A Landau-level droplet of twelve bosons at L = 33 with Coulomb repulsion: bounds from smaller clusters

Twelve bosons in the plane are restricted to one Landau level, with orbitals of angular momentum 0, 1, 2, … and total angular momentum L = 33, which leaves 7,476 states. A pair of relative angular momentum m (even) has the energy V_m = (2m − 1)!!/(2m)!!, which is 1/r in the lowest level, scaled. Bound the least interaction energy E.

Bounds are rounded outwards (lower ones down, upper ones up), the certificate's constant down, and the first term of each S(x) up. Gaps come from the printed numbers.

The energy is Σ V_m n_m, where n_m ≥ 0 is the mean number of pairs with that m, so conditions on the n_m bound it from below. The m of the 66 pairs sum to 12/2 times the part of L that isn't in the centre of mass, so Σ m n_m ≤ 12·33/2 = 198, a mean m ≤ 3. The optimum, on the convex hull of V_m, is n₂ = 33 and n₄ = 33, with V₂ = 3/8 and V₄ = 35/128, so E ≥ 33·(3/8) + 33·(35/128) → 21.39.

The guiding-centre structure factor at wave number √x is a mean square. Averaged over directions, that says S(x) = 6 exp(x/2) + Σ n_m L_m(x) ≥ 0, with Laguerre's L_m. With the first term rounded up, that optimum has S(1) ≈ 9.9 + 33·(−0.500) + 33·(−0.625) ≈ −27.2. Imposing it at 19 points up to x = 5 gives 28.51, at n₀ ≈ 10.92, n₂ ≈ 35.50, n₆ ≈ 14.81 and n₈ ≈ 4.77 (rounded afterwards). The rounded certificate is V_m ≥ 0.705 − 0.0754 m + 0.117 L_m(1) + 0.178 L_m(1.2) for m = 0, 2, …, 32, so E ≥ 66·0.705 − 0.0754·198 − 0.117·9.9 − 0.178·10.94 ≥ 28.49. The unrounded certificate, which isn't printed, proves the stronger 28.51.

Clusters give another bound. Let e_k(M) be the least energy of k particles with angular momentum M. Any k of the twelve have the same energy per pair as the whole, and a mean internal M ≤ 33(k − 1)/11, so the lower convex hull of e_k over all M ≤ 33 bounds that energy. Only M near the mean are listed, but the hull also takes in the others, bounded by diagonalization or by the hull for k − 1.
k = 3, mean M ≤ 6: for M = 1 to 11, e₃ ≥ 3, 2.0625, 1.5937, 1.5937, 1.5395, 0.9897, 0.9897, 0.9259, 0.8102, 0.8102, 0.7854. The hull rests on M = 6, so E ≥ (66/3)·0.9897 ≥ 21.77.
k = 4, mean M ≤ 9: for M = 4 to 14, e₄ ≥ 3.4999, 3.4999, 2.9901, 2.8753, 2.4446, 2.4446, 2.3707, 2.3125, 1.8092, 1.8092, 1.7522. The hull rests on M = 8 and 12, so E ≥ (66/6)·[(3/4)·2.4446 + (1/4)·1.8092] ≥ 25.14.
k = 5, mean M ≤ 12: for M = 7 to 17, e₅ ≥ 5.738, 5.028, 4.8664, 4.5121, 4.5121, 4.048, 4.0299, 3.8939, 3.4908, 3.4728, 3.4164. The hull rests on M = 12, so E ≥ (66/10)·4.048 ≥ 26.71.
k = 6, mean M ≤ 15: for M = 10 to 20, e₆ ≥ 7.7166, 7.596, 7.0676, 7.0676, 6.632, 6.2516, 6.1645, 6.0656, 5.7371, 5.728, 5.272. The hull rests on M = 15, so E ≥ (66/15)·6.2516 ≥ 27.50.
k = 7, mean M ≤ 18: for M = 13 to 23, e₇ ≥ 10.8929, 10.2357, 9.9086, 9.8087, 9.428, 8.977, 8.8629, 8.5519, 8.4462, 8.1298, 8.0105. The hull rests on M = 18, so E ≥ (66/21)·8.977 ≥ 28.21.

From above, the best single configuration, in the orbitals 0³ 3⁸ 9¹ (exponents are occupations), has n₀, n₂, …, n₁₄ ≈ 18.62, 25.55, 7.99, 9.73, 1.37, 1.88, 0.86, 0 and, from all its unrounded n_m, E ≤ 33.33. Diagonalization gives 13.94, 27.87, 7.41, 11.59, 4.59, 0.45, 0.15, 0.003 and E ≤ 30.04.
bound | largest matrix | E ≥ | gap/30.04 | time
pairs | 1 | 21.39 | 29% | –
pairs and S(x) | 1 | 28.51 | 5.1% | 9 ms
k = 3 | 16 | 21.77 | 28% | 9 ms
k = 4 | 47 | 25.14 | 16% | 10 ms
k = 5 | 119 | 26.71 | 11% | 20 ms
k = 6 | 391 | 27.50 | 8.5% | 70 ms
k = 7 | 1579 | 28.21 | 6.1% | 4 s

For L = 30 to 35, the best of these methods, rerun at each L (reaching k = 7, 7, 7, 7, 6 and 6, with clusters capped at 1,600 states), put E in [29.90, 31.23], [29.41, 31.04], [28.96, 30.44], [28.51, 30.04], [28.05, 29.68], [27.60, 29.19].